A one-dimensional complex A₂B with contact forces

The real line holds two bosons A of mass 9 and charge −1 and one particle B of mass 2 and charge 1. H = Σpᵢ²/2mᵢ + Σgᵢⱼδ(xᵢ − xⱼ) over three pairs (ħ = 1), with the charges' products g(AA) = 1 and g(AB) = −1. Is A₂B stable, and where is the bottom E of its spectrum?

Decimal bounds, including those on the margin of stability, are rounded outwards (lower ones down, upper ones up). Percentages come from the printed bounds.

A pair of reduced mass μ has the cusp exp(−κ|x|), with κ = −μg: κ(AA) = −1 × 9/2 = −9/2 and κ(AB) = 1 × 18/11 = 18/11. So AB is bound at −½ × 18/11 × 1 = −9/11.

Hall–Post: the internal kinetic energy is the sum of the pairs' relative ones with weights (mᵢ + mⱼ)/20, and each weight divides that pair's energy. Dropping the AA repulsion leaves E ≥ −2 × (9/11)/(11/20) = −360/121 ≥ −2.9753.

Barta: E is at least the least Hψ/ψ of any positive ψ. The product ψ of the three cusps cancels every δ, and decays in each gap at the rate a = Σκ of the pairs spanning it. With vᵢ = −∂ᵢ ln ψ/mᵢ, the two orderings up to reflection have
ordering | a | v | Hψ/ψ = −Σ½mv²
AAB | −63/22, 36/11 | 7/22, −15/22, 18/11 | −441/968 − 2025/968 − 324/121 = −2529/484
ABA | −63/22, −63/22 | 7/22, 0, −7/22 | −441/968 − 441/968 = −441/484
The least value, in AAB, proves E ≥ −2529/484 ≥ −5.2253. The rate between A and AB is −63/22, so ψ is not normalizable and is no trial state.

The v need not be a gradient. Squaring ∂ᵢ + mᵢvᵢ proves E ≥ −max Σ½mv² whenever the separation speeds of two neighbours, before and after their exchange, add up to at least −2g: −2 for AA and 2 for AB. The optimum rounds to this, with v reversed and negated in mirror images.
ordering | v | Σ½mv²
AAB | 0, −0.28, 1.26 | 1.9404
ABA | −0.46, 0, 0.46 | 1.9044
In AAB, for instance, AA has 2 × (−0.28) = −0.56 and AB has 1.54 + 0.46 = 2 with ABA. Hence E ≥ −1.9404.

For an upper bound, let the rate in a gap depend freely on the two groups that it separates: a = 1.1 for A–AB and 2.6 for B–A₂.
ordering | probability | v | Σ½mv² | contacts Σga
AAB | 0.4583 | −11/90, −1/6, 1.3 | 1.882 | 1.1 − 2.6 = −1.5
ABA | 0.5417 | −11/90, 0, 11/90 | 0.1344 | −1.1 − 1.1 = −2.2
The unrounded entries give E ≤ −0.9436, and sums of 3, 8 and 24 such functions, with identical particles told apart and then symmetrized, give −1.1622, −1.2043 and −1.2117 (0.41 s).

Against E ≤ −1.2117, relative gaps are 146% for Hall–Post, 331% for Barta and 59% for the unrounded v, whose bound is −1.9321 (4 ms). Dropping the AA repulsion lowers that to −2.078. Uncertified, the optimum's multipliers (and the trial state) give probability 0.768 (0.550) to AAB and 0.232 (0.450) to ABA, while ⟨δ⟩ is under 0.01 (0.25) for AA and 1.93 (1.34) for AB.

Thresholds are −9/11 for A + AB and 0 for B + A₂. So A₂B is stable, by at least 0.3935 and at most 1.1140, against A + AB.